A ladder of bounds on the lowest ¹Ag, ³B₃u and ¹B₃u levels of He₂H₃⁵⁺ (centred square, R = 2.5 bohr)

Two electrons move in the continuum around fixed nuclei: He(1), H(2), He(2) and H(3) go round a square, at a distance R from H(1) at its centre, where R = 2.5. In atomic units Ĥ = h₁ + h₂ + 1/r₁₂, with h = −∇²/2 − 1/r_H(1) − 2/r_He(1) − 1/r_H(2) − 2/r_He(2) − 1/r_H(3). Energies omit the nuclear repulsion, 2·1/2.5 + 2·2/2.5 + 4·2/3.5355 + 1/5 + 4/5 ≈ 5.663. The point group is D2h, with H(1) at (0, 0, 0), He(1) at (2.50, 0, 0) and H(2) at (0, 2.50, 0) and the others placed by symmetry. In each of the sectors ¹Ag (totally symmetric), ³B₃u (transforming like x) and ¹B₃u, the levels are E₀ ≤ E₁ ≤ …, with each multiplet counted once. Enclose E₀.

Bounds are rounded outwards (lower ones and ρ down, upper ones up). Percentage gaps come from the printed numbers.

The simplest bound unites the centres. With the hydrogen-like g_A = −∇²/2 − 7/r_A, h = (1/7)g_H(1) + (2/7)g_He(1) + (1/7)g_H(2) + (2/7)g_He(2) + (1/7)g_H(3), so dropping the repulsion and filling each g's shells gives at least −49 for singlets (1s²) and −30.625 for triplets (1s 2s). The states of h below −1.06 are counted by the eigenvalues above 1 of its Birman–Schwinger kernel. Expanding that in 1925 Sturmians, with a bound on the rest, shows that eigenvalue number 28 is at most 0.986, so there are only 27: 7×ag + 5×b₃u + 4×b₂u + 4×b₁u + 3×b₁g + 2×b₂g + b₃g + au. Gaussian orbitals |i⟩ approximate those, and b₂g + b₂u + ag + b₁g more allow for correlation. Bounds on their residuals prove h ≥ Σ eᵢ|i⟩⟨i| − 1.06(1 − P), where P projects on all 31. These are the main ones used below, with their radius about the centre of charge, their mean inverse distance from each kind of centre (which shows where they sit) and their e:

orbital | √⟨r²⟩ | ⟨1/r_H(1)⟩ | ⟨1/r_He(1)⟩ | ⟨1/r_H(2)⟩ | e
1ag | 2.49 | 0.46 | 1.04 | 0.30 | −3.406
1b₃u | 2.55 | 0.42 | 1.09 | 0.29 | −3.386
2ag | 1.59 | 1.11 | 0.48 | 0.41 | −2.770
3ag | 2.7 | 0.56 | 0.30 | 0.66 | −2.056
2b₃u | 2.3 | 0.58 | 0.52 | 0.35 | −1.911

¹Ag has 8·9/2 (ag⊗ag) + 5·6/2 (b₃u⊗b₃u) + 5·6/2 (b₂u⊗b₂u) + 4·5/2 (b₁u⊗b₁u) + 4·5/2 (b₁g⊗b₁g) + 3·4/2 (b₂g⊗b₂g) + 1·2/2 (b₃g⊗b₃g) + 1·2/2 (au⊗au) = 94 configurations. ³B₃u has 8·5 (ag⊗b₃u) + 5·4 (b₂u⊗b₁g) + 4·3 (b₁u⊗b₂g) + 1·1 (b₃g⊗au) = 73 configurations. ¹B₃u has 8·5 (ag⊗b₃u) + 5·4 (b₂u⊗b₁g) + 4·3 (b₁u⊗b₂g) + 1·1 (b₃g⊗au) = 73 configurations. Without repulsion a configuration has its bare energy, the sum of its e. A state with an electron outside P is only known to lie above −3.406 − 1.06 = −4.466, a ceiling on every bound from these orbitals. Bazley's projection restores part of the repulsion: by Cauchy–Schwarz, 1/r₁₂ is at least the operator that is (Q r₁₂ Q)⁻¹ on a set Q of configurations and 0 elsewhere, so that replacement lowers every level.

Alone in Q, a configuration is lifted by 1/⟨r₁₂⟩, which is less than its true ⟨1/r₁₂⟩, while the others stay at their bare energies. The lowest few are:

sector | configuration | bare | ⟨r₁₂⟩ | bare + 1/⟨r₁₂⟩ | ⟨1/r₁₂⟩
¹Ag | (1ag)² | −3.406 − 3.406 = −6.812 | 2.963 | −6.47 | 0.687
¹Ag | (1b₃u)² | −3.386 − 3.386 = −6.772 | 3.004 | −6.44 | 0.723
¹Ag | 1ag 2ag | −3.406 − 2.770 = −6.176 | 2.680 | −5.80 | 0.518
¹Ag | (2ag)² | −2.770 − 2.770 = −5.540 | 2.001 | −5.04 | 0.694
³B₃u | 1ag 1b₃u | −3.406 − 3.386 = −6.792 | 4.798 | −6.58 | 0.216
³B₃u | 1b₃u 2ag | −3.386 − 2.770 = −6.156 | 2.944 | −5.82 | 0.390
³B₃u | 1b₃u 3ag | −3.386 − 2.056 = −5.442 | 3.566 | −5.16 | 0.306
³B₃u | 1ag 2b₃u | −3.406 − 1.911 = −5.317 | 3.073 | −4.99 | 0.416
¹B₃u | 1ag 1b₃u | −3.406 − 3.386 = −6.792 | 1.173 | −5.94 | 1.19
¹B₃u | 1b₃u 2ag | −3.386 − 2.770 = −6.156 | 2.690 | −5.78 | 0.487
¹B₃u | 1b₃u 3ag | −3.386 − 2.056 = −5.442 | 3.562 | −5.16 | 0.309
¹B₃u | 1ag 2b₃u | −3.406 − 1.911 = −5.317 | 2.972 | −4.98 | 0.520

With Q made of all configurations of the lowest orbitals (42 s in all), each sector's first two levels are bounded as follows:

orbitals | size of Q in ¹Ag | E₀ ≥ | E₁ ≥ | size of Q in ³B₃u | E₀ ≥ | E₁ ≥ | size of Q in ¹B₃u | E₀ ≥ | E₁ ≥
1 | 1 | −6.772 | −6.475 | 0 | −6.792 | −6.156 | 0 | −6.792 | −6.156
2 | 2 | −6.584 | −6.176 | 1 | −6.584 | −6.156 | 1 | −6.156 | −5.940
3 | 4 | −6.582 | −5.972 | 2 | −6.581 | −5.807 | 2 | −5.975 | −5.692
4 | 5 | −6.582 | −5.971 | 2 | −6.581 | −5.807 | 2 | −5.975 | −5.692
6 | 9 | −6.582 | −5.969 | 3 | −6.581 | −5.806 | 3 | −5.974 | −5.692
9 | 13 | −6.581 | −5.966 | 8 | −6.580 | −5.792 | 8 | −5.969 | −5.669
13 | 23 | −6.580 | −5.957 | 15 | −6.580 | −5.789 | 15 | −5.959 | −5.665
27 | 74 | −6.580 | −5.950 | 56 | −6.580 | −5.787 | 56 | −5.952 | −5.653
29 | 82 | −6.580 | −5.948 | 63 | −6.580 | −5.787 | 63 | −5.951 | −5.652
31 | 94 | −6.580 | −5.944 | 73 | −6.579 | −5.786 | 73 | −5.947 | −5.646

For a normalized ψ of K symmetrized correlated Gaussians, λ = ⟨Ĥ⟩ is an upper bound and r = (Ĥ − λ)ψ is the residual. If λ < ρ ≤ E₁, then (Ĥ − E₀)(Ĥ − ρ) ≥ 0, which gives Temple's E₀ ≥ λ − ‖r‖²/(ρ − λ). Even with half its kinetic energy, h is certified to stay above −7.5. So with T the electrons' kinetic energy and any s > 0, Ĥ + c ≥ (T + s)/2 for c = 15 + s/2. Dividing the product by Ĥ + c discounts the residual's short wavelengths, and gives the weighted bound E₀ ≥ λ − μ(ρ + c)/(ρ − λ) for a certified μ ≥ 2⟨r|(T + s)⁻¹|r⟩. Both norms are rounded up far enough to cover the rounding of λ.

¹Ag has ρ = −5.944, s = 5 and c = 17.5:

K | λ | ‖r‖² | μ | Temple's bound | weighted bound | seconds
2 | −6.471 | 8.51 | 0.174 | −22.7 | −10.287 | 0.1
4 | −6.540 | 5.77 | 0.0475 | −16.23 | −7.461 | 0.3
8 | −6.564 | 2.81 | 0.00768 | −11.10 | −6.708 | 0.6
16 | −6.5685 | 1.50 | 0.00165 | −8.98 | −6.5991 | 1.3
32 | −6.56930 | 0.618 | 0.000266 | −7.558 | −6.57422 | 3.7
64 | −6.569426 | 0.247 | 2.77×10⁻⁵ | −6.965 | −6.569938 | 12
128 | −6.5694376 | 0.0980 | 2.39×10⁻⁶ | −6.727 | −6.5694818 | 47

In the last row ρ − λ = 0.6254376, so the weighted bound subtracts 2.39×10⁻⁶·11.556/0.6254376 ≤ 0.0000442.

³B₃u has ρ = −5.786, s = 5 and c = 17.5:

K | λ | ‖r‖² | μ | Temple's bound | weighted bound | seconds
2 | −6.471 | 8.51 | 0.174 | −18.9 | −9.447 | 0.2
4 | −6.540 | 5.77 | 0.0474 | −14.20 | −7.277 | 0.3
8 | −6.564 | 2.78 | 0.00746 | −10.14 | −6.677 | 0.7
16 | −6.5682 | 1.14 | 0.00140 | −8.03 | −6.5892 | 1.5
32 | −6.56887 | 0.578 | 0.000190 | −7.308 | −6.57172 | 4.6
64 | −6.568952 | 0.238 | 1.82×10⁻⁵ | −6.873 | −6.569225 | 15
128 | −6.5689599 | 0.0882 | 1.64×10⁻⁶ | −6.682 | −6.5689845 | 57

In the last row ρ − λ = 0.7829599, so the weighted bound subtracts 1.64×10⁻⁶·11.714/0.7829599 ≤ 0.0000246.

¹B₃u has ρ = −5.646, s = 5 and c = 17.5:

K | λ | ‖r‖² | μ | Temple's bound | weighted bound | seconds
2 | −5.715 | 5.01 | 0.169 | −78.4 | −34.749 | 0.2
4 | −5.806 | 3.64 | 0.0672 | −28.6 | −10.785 | 0.4
8 | −5.867 | 2.96 | 0.0400 | −19.3 | −8.013 | 0.9
16 | −5.887 | 1.85 | 0.0122 | −13.57 | −6.488 | 2.0
32 | −5.893 | 0.897 | 0.00247 | −9.53 | −6.012 | 4.9
64 | −5.8947 | 0.374 | 0.000332 | −7.40 | −5.9106 | 15
128 | −5.89488 | 0.175 | 3.34×10⁻⁵ | −6.599 | −5.89648 | 53

In the last row ρ − λ = 0.24888, so the weighted bound subtracts 3.34×10⁻⁵·11.854/0.24888 ≤ 0.00160.

Here are the lower bounds together. In brackets is each one's gap to the best upper bound, relative to the ionization energy (the ion's ground energy, from a separate trial function, less this level's upper bound: −3.401 + 6.569 = 3.168 for ¹Ag, −3.401 + 6.568 = 3.167 for ³B₃u, −3.401 + 5.894 = 2.493 for ¹B₃u).

method | ¹Ag | ³B₃u | ¹B₃u
united centres | −49 (1339%) | −30.625 (760%) | −49 (1729%)
bare | −6.812 (7.7%) | −6.792 (7.0%) | −6.792 (36%)
Bazley, one configuration | −6.772 (6.4%) | −6.584 (0.47%) | −6.156 (10%)
Bazley, 31 orbitals | −6.580 (0.33%) | −6.579 (0.32%) | −5.947 (2.1%)
Temple | −6.727 (5.0%) | −6.682 (3.6%) | −6.599 (28%)
weighted | −6.5694818 (0.0014%) | −6.5689845 (0.00078%) | −5.89648 (0.064%)
E₀ ∈ | [−6.5694818, −6.5694376] | [−6.5689845, −6.5689599] | [−5.89648, −5.89488]

³B₃u − ¹Ag is in [0.0004531, 0.0005219], and the first row whose bound on ³B₃u proves that order is "weighted". ¹B₃u − ¹Ag is in [0.6729576, 0.6746018], and the first row whose bound on ¹B₃u proves that order is "Bazley, one configuration". Adding at least 5.662 for the centres puts ¹Ag above −0.908, at least 3.092 above separated ground-state He⁺ + He⁺ + H⁺ + H⁺ + H⁺ (−2 − 2 = −4). Adding at least 5.662 for the centres puts ³B₃u above −0.907, at least 3.093 above separated ground-state He⁺ + He⁺ + H⁺ + H⁺ + H⁺. The lowest triplet is ³B₃u, as the same methods give ³Ag ≥ −5.805, ³B₂u ≥ −5.409, ³B₁g ≥ −5.391 and at least −5.091 in every other sector. The last trial functions have these means, which are not bounds (Σ runs over the electrons, and equivalent centres are averaged):

state | kinetic energy | r₁₂ | 1/r₁₂ | Σ1/r_H(1) | Σ1/r_He(1) | Σ1/r_H(2)
¹Ag | 3.856 | 4.86 | 0.213 | 0.857 | 2.155 | 0.581
³B₃u | 3.863 | 4.86 | 0.212 | 0.855 | 2.157 | 0.580
¹B₃u | 2.615 | 2.42 | 0.546 | 1.344 | 1.589 | 0.677